Lowest energy at 2 flux quanta per cell in an oblique lattice with plane group p2

A spinless charge in the infinite plane has H = (−i∇ − A)² + V, with

V = −0.05 C₁ − 0.1 C₂
C₁ = cos x
C₂ = cos y

The coordinates are the phases bᵢ·r of the cell's reciprocal basis, so ∇² = ∂x² + 0.5∂x∂y + 1.25∂y², with energies in units of ħ²b₁²/2m. Reciprocal vectors G = (h, j) have integer entries, and |G|² = h² + 0.5hj + 1.25j². Lengths are in units of 1/b₁. The field B = curl A is uniform, and B times the cell's area is 2π × 2. Bound the bottom E₀ of the spectrum.

Bounds are rounded outwards (lower ones down, upper ones up) unless marked ≈, and the factors exp(−X/2) and √(1 − exp(−X)) below are rounded up. Percentages come from the printed numbers.

The cell's area is 4π²/√1.1875, so B ≈ 0.34687016, and without V the Landau levels are (2n + 1)B. Term by term, V ≥ v = −(0.05×1 + 0.1×1) = −0.15. Hence E₀ ≥ B + v ≥ 0.1968. By the diamagnetic inequality, E₀ is also at least its value with no field, which plane waves put above −0.0053. To mix the two, let K = (−i∇ − A)² ≥ B and write H = 0.9K + (0.1K + V). The bracket is at least the bottom of −0.1∇² + V, which plane waves put above −0.0443. So E₀ ≥ 0.9B − 0.0443 ≥ 0.2678, better than either.

Let P project on the lowest Landau level. It turns a wave exp(iG·r) into exp(−X/2) times a unitary, with X = |G|²/2B. These are the waves of V and V²:

wave | G² | sum of coefficients' sizes ≤ | X | exp(−X/2) ≤
C₁ | 1 | 1 | 1.441 | 0.487
C₂ | 1.25 | 1 | 1.802 | 0.407
C₃ = cos(x − y) | 1.75 | 1 | 2.52 | 0.284
C₄ = cos(x + y) | 2.75 | 1 | 3.964 | 0.138
C₅ = cos 2x | 4 | 1 | 5.77 | 0.056
C₆ = cos 2y | 5 | 1 | 7.21 | 0.028

So ‖PVP‖ ≤ 0.05×0.487 + 0.1×0.407 = 0.06505. Each wave leaks out of the level with amplitude √(1 − exp(−X)), so the squared coupling to higher levels is at most (0.05×0.874 + 0.1×0.914)² ≤ 0.01826. It's also at most ‖PV²P‖, and
V² = 0.00625 + 0.005 C₃ + 0.005 C₄ + 0.00125 C₅ + 0.005 C₆
makes that at most 0.00625 + 0.005×0.284 + 0.005×0.138 + 0.00125×0.056 + 0.005×0.028 ≤ 0.00857. The two blocks of H are at least B − 0.06505 ≥ 0.28182 and 3B + v ≥ 0.89061. The 2×2 matrix with that diagonal and squared coupling 0.00857 gives E₀ ≥ 0.2680, the best so far. From above, the level's Gaussian state damps each wave by exp(−X). Centred at (0, 0)π, where C₁ ≈ 1.000 and C₂ ≈ 1.000, it gives E₀ ≤ 0.3186.

The unitaries for (1, 0) and (0, 1) commute up to exp(±2πi × 1/2), so they reduce to 2×2 clock and shift matrices, times phases exp(iθ₁) and exp(iθ₂). Now let P keep N levels. At each θ, Ritz's method gives an upper bound. Any E < (2N + 1)B + v is a lower one if no eigenvalue falls below it on subtracting [PV²P − (PVP)²]/[(2N + 1)B + v − E] (Schur). The best state's energy is stationary in θ, so a grid of half-spacing δ misses it by at most ½Σ|V(G)|(|h| + |j|)²δ² ≈ 0.0750δ², an allowance that the lower bounds include.

N | (2N + 1)B + v | E₀ ≥ | E₀ ≤ | width/(B − E₀) | allowance for θ | time
1 | 0.89 | 0.2924 | 0.2996 | 14% | 6.3×10⁻⁵ | 68 ms
2 | 1.58 | 0.2961 | 0.2996 | 7.0% | 6.3×10⁻⁵ | 69 ms
4 | 2.97 | 0.29684 | 0.29721 | 0.74% | 7.1×10⁻⁶ | 84 ms
8 | 5.75 | 0.2968751 | 0.2968841 | 0.018% | 7.1×10⁻⁶ | 0.1 s

So 0.2968751 ≤ E₀ ≤ 0.2968841, and the lattice lowers the energy by between 0.0499860 and 0.0499951. The lowest level's upper bound alone finds 95% of the proved 0.0499860. At other fields:

flux quanta | B | E₀ | B − E₀
0 | 0 | [−0.0053, −0.0052] | [0.0052, 0.0053]
1 | 0.17344 | [0.1414, 0.1415] | [0.0319, 0.0321]
2 | 0.34687016 | [0.2968751, 0.2968841] | [0.0499860, 0.0499951]
4 | 0.69374 | [0.6193, 0.6196] | [0.0741, 0.0745]